Eight particles with a nuclear force without exchange: the lowest level of each permutation symmetry

Eight particles of equal mass move in the three-dimensional continuum at zero total momentum, with H = Σpᵢ²/2m + Σv(rᵢⱼ) over 28 pairs and v(r) = 61 exp(−r²) − 60 exp(−(r/1.8)²). Units are MeV and fm, with ħ²/m = 41.47. Functions of their positions are sorted by Young diagrams, from the symmetric [8] to the antisymmetric [1,1,1,1,1,1,1,1]. Bound the bottom E of the spectrum for each diagram with at most four columns (as spin and isospin require of nucleons) and at most four rows. Which orderings follow?

Bounds are rounded outwards (lower ones down, upper ones up). Gaps come from the printed numbers.

Pairs. At zero total momentum H is the sum over pairs of ap² + v with a = 82.94/8 (Hall–Post), so an even pair is above that operator's lowest even level, and an odd pair above its lowest odd one (0 if there is none). These are at least −10.20 and −1.82. On average, even pairs outnumber odd ones by the diagram's content, Σ(column − row).
Stars. H is also half the sum, over each choice of a central particle, of the others moving independently around it in ap² + v with a = 41.47/7 (Lévy-Leblond). They must fill its levels as if each column of the diagram were one kind of fermion. Let Fₙ be the sum of the lowest n states; labels such as 1p count the levels within a partial wave. A column of length n then contributes [(8 − n)Fₙ + nFₙ₋₁]/2. The lowest states are at or above −13.52 (1s) and −7.31 (1p ×3).
diagram | content | even, odd pairs | pairs: E ≥
[4,4] | 8 | 18, 10 | −201.8
[4,3,1] | 4 | 16, 12 | −185.1
[4,2,2] | 2 | 15, 13 | −176.7
[4,2,1,1] | 0 | 14, 14 | −168.3
[3,3,2] | 0 | 14, 14 | −168.3
[3,3,1,1] | −2 | 13, 15 | −159.9
[3,2,2,1] | −4 | 12, 16 | −151.6
[2,2,2,2] | −8 | 10, 18 | −134.8
Stars beat pairs for none of these; for [2,2,2,2] they give 4 F₄ + 4 F₃ ≥ −254.4.

Upper bounds come from one determinant for each column, a product that has exactly that symmetry because the columns fill nested sets of oscillator orbitals, the lowest being exp(−r²/2s), filled in the order x, y, z, xx, xy, xz, yy, …. With Q quanta, their internal kinetic energy is 41.47(Q + 10.5)/2s, and their potential energy is a sum of Talmi integrals Iₖ, the means of v in the densities r²ᵏ exp(−r²/2s). The gap to the best lower bound is relative to the size of the lower bound.
diagram | Q | ⟨V⟩ | s | E ≤ | gap
[4,4] | 4 | (33/2)I₀ + 7I₁ + (9/2)I₂ | 1.28 | −140.6 | 30%
[4,3,1] | 4 | (59/4)I₀ + (21/2)I₁ + (11/4)I₂ | 1.25 | −140.4 | 24%
[4,2,2] | 4 | 14I₀ + 12I₁ + 2I₂ | 1.23 | −140.4 | 21%
[4,2,1,1] | 4 | (53/4)I₀ + (27/2)I₁ + (5/4)I₂ | 1.22 | −140.4 | 17%
[3,3,2] | 5 | 12I₀ + 12I₁ + 4I₂ | 1.27 | −106.2 | 37%
[3,3,1,1] | 5 | (45/4)I₀ + (27/2)I₁ + (13/4)I₂ | 1.26 | −106.1 | 34%
[3,2,2,1] | 5 | (21/2)I₀ + 15I₁ + (5/2)I₂ | 1.24 | −106.1 | 30%
[2,2,2,2] | 6 | (31/4)I₀ + (33/2)I₁ + (15/4)I₂ | 1.27 | −71.9 | 47%

What follows. The bounds order 4 of the 28 pairs of diagrams: [4,4], [4,3,1], [4,2,2] and [4,2,1,1] are below [2,2,2,2].